Spin-polarized electrons in the n = 2 Landau level at ν = 1/4 with Coulomb repulsion: bounds in the thermodynamic limit

Spin-polarized electrons are restricted to the n = 2 Landau level of the infinite plane, at filling ν = 1/4. In units of the magnetic length ℓ and e²/ℓ, the potential's Fourier transform is 2πf(q)/q with f = 1, the level's form factor is F(q) exp(−q²/4) with F = 1 − q² + (1/8) q⁴, and a uniform background cancels the q = 0 term. Bound e, the least energy per particle of a translation-invariant state.

Bounds are rounded outwards (lower ones down, upper ones up). Gaps come from the printed numbers.

A full level has the exchange energy −X, with X = ½∫ f F² exp(−q²/2) dq ≈ 0.40146 (rounded up), and uniform Hartree–Fock has e₀ = −νX ≈ −0.1004. Fourier components b_G of the local filling add Σ b_G² U(G)/(2ν), where U is the direct minus the exchange potential. These periodic states (the crystals are triangular), averaged over translations, bound e from above. Each shows its first shells with |b_G| > 0.002, with U at the unrounded G, and r collects the other shells and the rounding.
Stripes of wave number 1.05, G ≈ 1.05, 2.10, 3.15: e₀ + 2·[2·0.225²·(−0.472) + 2·0.159²·(−0.365) + 2·0.075²·(−0.337) + r] ≤ −0.245, with r ≈ −0.0026.
Electron crystal, G ≈ 1.35, 2.33, 2.69: e₀ + 2·[6·0.159²·(−0.409) + 6·0.064²·(−0.370) + 6·0.041²·(−0.358) + r] ≤ −0.250, with r ≈ −0.0003.
Two-electron bubbles, G ≈ 0.95, 1.65, 1.90: e₀ + 2·[6·0.154²·(−0.465) + 6·0.041²·(−0.359) + 6·0.009²·(−0.357) + r] ≤ −0.2639, with r ≈ −0.0118.
Three-electron bubbles, G ≈ 0.78, 1.35, 1.56: e₀ + 2·[6·0.153²·(−0.356) + 6·0.037²·(−0.409) + 6·0.005²·(−0.368) + r] ≤ −0.232, with r ≈ −0.0128.

The pair projector on relative angular momentum m has the Fourier transform 4π L_m(q²) exp(−q²/2), with Laguerre's L_m. A positive-definite interaction costs at least its Hartree energy less its self-energy, which for that projector is ν − (−1)^m per particle. Pairs with even m don't occur, so their energies can be changed freely, and the others can be lowered. So add any pair energies w_m with w_m ≤ 0 for odd m and P(q) = f F² + 2q Σ w_m L_m(q²) ≥ 0 for q ≥ 0. Then e ≥ −X − (3/4) Σ_even w_m + (5/4) Σ_odd w_m.
With w₀, …, w₆ = −0.0824, 0, −0.0452, −0.0179, −0.0647, −0.0119, 0, Σ w_m L_m(x) = −0.2221 + 0.4624 x − 0.6061 x²/2! + 0.3957 x³/3! − 0.1242 x⁴/4! + 0.0119 x⁵/5!, at x = q². An exact root count shows P ≥ 0, with local minima of 8.4×10⁻⁵ at q ≈ 1.10, 8.4×10⁻⁵ at q ≈ 2.36 and 0.10 at q ≈ 3.69. So e ≥ −0.40146 + (−3/4)·(−0.1923) + (5/4)·(−0.0298) ≥ −0.2945.
With w₀, …, w₈ = −0.0934, 0, −0.0496, −0.0231, −0.0719, −0.0175, −0.0048, −0.001, 0.0001, Σ w_m L_m(x) = −0.2612 + 0.5786 x − 0.8155 x²/2! + 0.6111 x³/3! − 0.2594 x⁴/4! + 0.0617 x⁵/5! − 0.009 x⁶/6! + 0.0002 x⁷/7! + 0.0001 x⁸/8!, at x = q². An exact root count shows P ≥ 0, with local minima of 0.00015 at q ≈ 1.15, 0.0035 at q ≈ 2.25 and 0.069 at q ≈ 3.31. So e ≥ −0.40146 + (−3/4)·(−0.2196) + (5/4)·(−0.0416) ≥ −0.2888.

The table gives the best such bound, with w_m to six places, as more m are used, so its rows are separate certificates that can beat the more coarsely rounded working above. It also describes the dual optimum (uncertified): the rings where P = 0, which carry all its structure factor, and its pairs per particle in each channel, which would be 1/2 without correlations.
m ≤ | e ≥ | gap | first rings, q | pairs, m = 1, 3, … | time
0 | −0.4015 | 84% | – | – | 30 ms
2 | −0.4015 | 84% | – | – | 0.3 s
4 | −0.4015 | 84% | – | – | 0.3 s
6 | −0.2944 | 19% | 1.10, 2.35, 3.69 | 0.39, 0, 0 | 0.3 s
8 | −0.2883 | 15% | 1.15, 2.26, 3.37 | 0.27, 0, 0, 0 | 0.5 s
12 | −0.2882 | 15% | 1.16, 2.27, 3.38 | 0.26, 0, 0, 0 | 0.4 s
20 | −0.2881 | 15% | 1.14, 2.23, 2.97 | 0.29, 0, 0, 0 | 0.8 s
32 | −0.2879 | 15% | 1.13, 2.22, 2.96 | 0.30, 0, 0, 0 | 1 s
So −0.2879 ≤ e ≤ −0.2639, with the lower bound from the row m ≤ 32, whose own certificate isn't printed. Gaps are shares of e₀ − (−0.2639) = 0.1635, and include the trial state's error.

Other fillings, with m ≤ 20:
ν | e ≥ | e ≤ | best state tried
1/6 | −0.2639 | −0.2460 | electron crystal
1/3 | −0.3088 | −0.2807 | two-electron bubbles
2/5 | −0.3241 | −0.2914 | three-electron bubbles
1/2 | −0.3392 | −0.3070 | stripes of wave number 1